Casimir inequalities for a spin-(½, 1, ½) Heisenberg strip with three sites, one triangle and one pentagon per cell

Each cell n ∈ ℤ has spins aₙ, bₙ and cₙ of lengths ½, 1 and ½ (ħ = 1), and

H = Σₙ [aₙ·bₙ + bₙ·aₙ₊₁ + aₙ·cₙ + cₙ·aₙ₊₂ + bₙ·bₙ₊₁].

Bound the ground-state energy per cell, e, in exact rationals by adding angular momenta.

Bounds and percentage ranges are rounded outwards (lower ends down, upper ends up), but a fraction's decimal after ≈ is rounded to the nearest. The gap and percentages come from the printed bounds.

Averaged over n, let x = ⟨aₙ·bₙ + bₙ·aₙ₊₁⟩/2, y = ⟨aₙ·cₙ + cₙ·aₙ₊₂⟩/2 and z = ⟨bₙ·bₙ₊₁⟩, so that e = 2x + 2y + z. A block here is two groups of spins, with one coupling inside each and one between them. The pairs in a group of total length A add up to [A(A + 1) − Σs(s + 1)]/2, and groups of lengths A ≥ B have a scalar product in [−B(A + 1), AB]. A block's lowest level, averaged over its images under the lattice's symmetries, is a linear inequality on the means, and a linear program combines these.

Single bonds give x ≥ −1, y ≥ −3/4 and z ≥ −2, so e ≥ −2 − 3/2 − 2 = −11/2 = −5.5.

Blocks of three spins:
- (b₁ + a₂ + b₂)² ≥ 3/4 (spin ½ or more) puts its three pairs' sum at or above (3/4 − 2×2 − 3/4)/2, so 2x + z ≥ −2 (the last optimum had −4).
- c₁·(a₁ + a₃) ≥ −½×(1 + 1), so y ≥ −1/2 (was −3/4).
Then e = (2x + z) + 2y ≥ −2 − 1 = −3. An optimal point is x = −1/2, y = −1/2, z = −1. Such blocks of four, five or six gain nothing in x, y and z alone.

Bring in the uncoupled p = ⟨bₙ·cₙ + cₙ·bₙ₊₁⟩/2, q = ⟨bₙ·cₙ₊₁ + cₙ·bₙ₊₂⟩/2 and r = ⟨cₙ·cₙ₊₂⟩, which must cancel in the end:
- With c₁ + b₂ + b₃ + c₃ of length 0, 1, 2 or 3, 4 a₃·(c₁ + b₂ + b₃ + c₃) + c₁·b₂ + c₁·b₃ + c₁·c₃ + b₂·b₃ + b₂·c₃ + b₃·c₃ is at least 0 − 11/4 = −11/4, −4 − 7/4 = −23/4, −6 + 1/4 = −23/4 or −8 + 13/4 = −19/4, so 8x + 8y + z + 2p + 2q + r ≥ −23/4.
- b₂·(b₁ + b₃) ≥ −1×(2 + 1), so z ≥ −3/2.
- With b₁ + b₂ of length 0, 1 or 2, −2 c₂·(b₁ + b₂) + b₁·b₂ is at least 0 − 2 = −2, −1 − 1 = −2 or −2 + 1 = −1, so z − 2p − 2q ≥ −2.
- c₁·c₃ ≤ ½×½, so r ≤ 1/4.
Then e = (1/4)(8x + 8y + z + 2p + 2q + r) + (1/2)z + (1/4)(z − 2p − 2q) − (1/4)r ≥ −23/16 − 3/4 − 1/2 − 1/16 = −11/4 = −2.75. An optimal point is x = −1/4, y = −3/8, z = −3/2, p = 1/8, q = 1/8, r = 1/4.

All two-group blocks of up to six among nine consecutive spins (ordered a₁, b₁, c₁, a₂, …), with 16 unknowns, give e ≥ −52/19 ≈ −2.7368 from 6 inequalities, a separate certificate that is not printed. The uncoupled p, q and r were picked with hindsight, by trying subsets of the means in this program's certificate.

From above, take products of blocks in which two groups at full length are coupled to their least total spin. The projection theorem gives the moments, and a bond between blocks has their product. Periods of 1, 2 and 3 cells were searched.
- Single spins, repeated every two cells: point a₁, a₂, b₂ up and b₁, c₁, c₂ down. Then x = (−2×1/2 + 2×1/2)/4 = 0, y = −1/4 and z = −1, so e ≤ −3/2 = −1.5.
- Pairs, repeated every two cells: couple a₁ with c₁ to a singlet, so that ⟨a₁·c₁⟩ = −3/4; likewise a₂ with c₂; point b₁ up and b₂ down. Then x = 0, y = (−2×3/4 + 2×0)/4 = −3/8 and z = −1, so e ≤ −7/4 = −1.75.
- Up to five spins, repeated every two cells: couple b₁ + c₁ (spin 3/2) with a₁ to total spin 1, pointing up, so that ⟨a₁·b₁⟩ = −5/6, ⟨a₁·c₁⟩ = −5/12, ⟨bᶻ₁⟩ = 5/6, ⟨cᶻ₁⟩ = 5/12 and ⟨aᶻ₁⟩ = −1/4; likewise b₂ + c₂ with a₂, pointing down. Then x = (−2×5/6 + 2×5/24)/4 = −5/16, y = (−2×5/12 − 2×5/48)/4 = −25/96 and z = −25/36, so e ≤ −265/144 ≈ −1.8403.

Numerically, locally translation-invariant density matrices on 9 spins certify e ≥ −2.575 (0.7 s for the best cluster tried), and a matrix-product state of bond dimension 32 certifies e ≤ −2.368 (2 s). The gap between the rational bounds −52/19 (from all two-group blocks) and −265/144 is 0.897, about 38% of |e| ≈ 2.368. By the numerical bounds, the rational lower bound's own error is 18 to 42% of that gap.

The matrix-product state has x = −0.136, y = −0.412, z = −1.273, p = 0.035, q = 0.089 and r = 0.175 (uncertified). Its excess over −11/4, which includes its own error, is the sum of each inequality's slack times its multiplier:

inequality | slack | multiplier | product
8x + 8y + z + 2p + 2q + r ≥ −23/4 | 0.516 | 1/4 | 0.129
z ≥ −3/2 | 0.227 | 1/2 | 0.114
z − 2p − 2q ≥ −2 | 0.479 | 1/4 | 0.120
r ≤ 1/4 | 0.075 | 1/4 | 0.019

These products, from the rounded means, add up to 0.382.

With coupling J on the z bonds, e = 2x + 2y + Jz. Keep to coupled pairs. Other blocks then matter too:
- a₃·(c₁ + b₂ + b₃ + c₃) ≥ −½×(3 + 1), so x + y ≥ −1.
- With b₁ + b₂ of length 0, 1 or 2, 4 a₂·(b₁ + b₂) + b₁·b₂ is at least 0 − 2 = −2, −4 − 1 = −5 or −6 + 1 = −5, so 8x + z ≥ −5.
- a₃·(c₁ + b₂ + c₃) ≥ −½×(2 + 1), so x + 2y ≥ −3/2.

J | optimal x, y, z | e ≥
0 to 1 | −1/2, −1/2, −1 | −2 − J
1 to 4 | −1/4, −1/2, −3/2 | −3/2 − (3/2)J